Ising model on the hexagonal diamond lattice, with J₁, J₁′, W and h

The infinite hexagonal diamond lattice has sites (1,0,−1), (0,0,0), (0,0,3), (1,0,4), repeated with periods (1,1,0), (−1,2,0) and (0,0,8), with metric R² = 8x² + 8xy + 8y² + z². Each site has a spin σ = ±1, and H = Σ J σᵢσⱼ + Σ W σᵢσⱼσₖ − Σ h σᵢ, counting each pair once, with couplings labelled by symmetry class. W acts on every image of the triangle (1,0,−1), (0,0,0), (0,0,3) (3 per site).

class | R² | example | pairs per site
1 | 9 | (1,0,−1) to (0,0,0), Δz = ±1 | 3/2
1′ | 9 | (0,0,0) to (0,0,3), Δz = ±3 | 1/2

Bound the ground-state energy per site, E₀, for (J₁, J₁′, W, h) = (3, 1, 1, 8), (3, −2, −1, 1) and (3, 2, −1, 1).

With spatial averages M = ⟨σ⟩, C = ⟨σᵢσⱼ⟩ and T = ⟨σᵢσⱼσₖ⟩, the energy per site is E = (3/2)J₁C₁ + (1/2)J₁′C₁′ + 3WT − hM. An inequality that holds in every state of a small cluster can be averaged over all the cluster's symmetry images. That makes it a linear constraint on these moments in any configuration, periodic or not. Below, a, b, c, … are the values on a cluster's sites, in order, and brackets give the classes of their pairs. Each step adds a constraint that the last optimum violates, and minimizes E again. The steps were picked from a wider search, with the final certificate known.

For (3, 1, 1, 8), E = −8M + (9/2)C₁ + (1/2)C₁′ + 3T. Term by term, E ≥ −16 at the moments (M, C₁, C₁′, T) = (1, −1, −1, −1).
On the pair a (1,0,−1), b (0,0,0) [in class 1], L₁ = ⟨(1−a)(1−b)⟩ = 1 − 2M + C₁ ≥ 0. It was −2 at the last optimum; now linear programming gives E ≥ −8 at (0, −1, −1, −1).
On the triangle a (1,0,−1), b (0,0,0), c (0,0,3) [ab in class 1; abc in T], ⟨(1−a)(1−b)(1+c) + (1+a)(1+b)(1+c)⟩ = 2 + 2M + 2C₁ + 2T, so L₂ = 1 + M + C₁ + T ≥ 0. It was −1; now E ≥ −23/3 at (1/3, −1/3, −1, −1).
On (0,0,0), (0,0,3) [in class 1′], L₃ = ⟨(1−a)(1−b)⟩ = 1 − 2M + C₁′ ≥ 0. It was −2/3; now E ≥ −22/3 at (1/3, −1/3, −1/3, −1).
The certificate is E + 22/3 = (23/6)L₁ + (2/3)L₂ + (1/2)L₃ + (7/3)(1 + T), in which no term is negative. From above, a search of periodic cells suggests σ = −1 only where z ≡ 0, 1 mod 6 (12-site cell). Per cell 12 of 18 and 4 of 6 pairs are antiparallel, which matches the optimum, so E₀ = −22/3.
Relative to the ordering energy (a uniformly random configuration’s energy minus this one’s), 22/3, the gap went 118%, 9.1%, 4.5%, 0, and dropping one constraint reopens it to 105% (L₁), 9.1% (L₂) or 4.5% (L₃). For general couplings the multipliers are (3J₁ − 2J₁′ + 2h)/6 on L₁, (3J₁ + J₁′ − h)/3 on L₂, J₁′/2 on L₃ and (9W + h − 3J₁ − J₁′)/3 on (1 + T). Varying h alone, the proof holds for 1 ≤ h ≤ 10. Below 1 the structure is beaten by σ = −1 only where z ≡ 1 mod 2 (4-site cell), with moments (0, −1, −1, 0).

For (3, −2, −1, 1), E = −M + (9/2)C₁ − C₁′ − 3T. With L₁ to L₃, E ≥ −17/2 at (0, −1, 1, 1).
On the sites of L₂, ⟨(1−a)(1−b)(1−c) + (1+a)(1+b)(1−c)⟩ = 2 − 2M + 2C₁ − 2T, so L₄ = 1 − M + C₁ − T ≥ 0. It was −1; now E ≥ −15/2 at (−1, −1, 1, 1).
On the sites of L₁, L₅ = ⟨(1+a)(1+b)⟩ = 1 + 2M + C₁ ≥ 0. It was −2; now E ≥ −11/2 at (0, −1, 1, 0).
The certificate is E + 11/2 = 3L₄ + L₅ + (1/2)(1 + C₁) + (1 − C₁′). Take σ = −1 only where x − y ≡ 0 mod 3 (4-site cell). Per cell 6 of 6 and 0 of 2 pairs are antiparallel, which matches the optimum, so E₀ = −11/2.
Relative to the ordering energy, 11/2, the gap went 55%, 36%, 0, and dropping one constraint reopens it to 55% (L₄) or 36% (L₅). As T = −L₄ − (1/2)L₅ + (3/2)(1 + C₁), any configuration within ε of E₀ has −(1/2)ε ≤ T ≤ 3ε.

For (3, 2, −1, 1), E = −M + (9/2)C₁ + C₁′ − 3T. With L₁ to L₅, E ≥ −11/2 at (0, −1, −1, 0).
The certificate is E + 11/2 = 3L₄ + L₅ + (1/2)(1 + C₁) + (1 + C₁′). Take σ = −1 only where z ≡ 1 mod 2 (4-site cell). Per cell 6 of 6 and 2 of 2 pairs are antiparallel, which matches the optimum, so E₀ = −11/2.
Relative to the ordering energy, 11/2, dropping one constraint reopens the gap to 55% (L₄) or 36% (L₅). For general couplings the multipliers are −3W on L₄, (−3W − h)/2 on L₅, (3J₁ + 9W + h)/2 on (1 + C₁) and J₁′/2 on (1 + C₁′). Varying h alone, the proof holds for 0 ≤ h ≤ 3.

The searches whose results were kept took 0.6 s.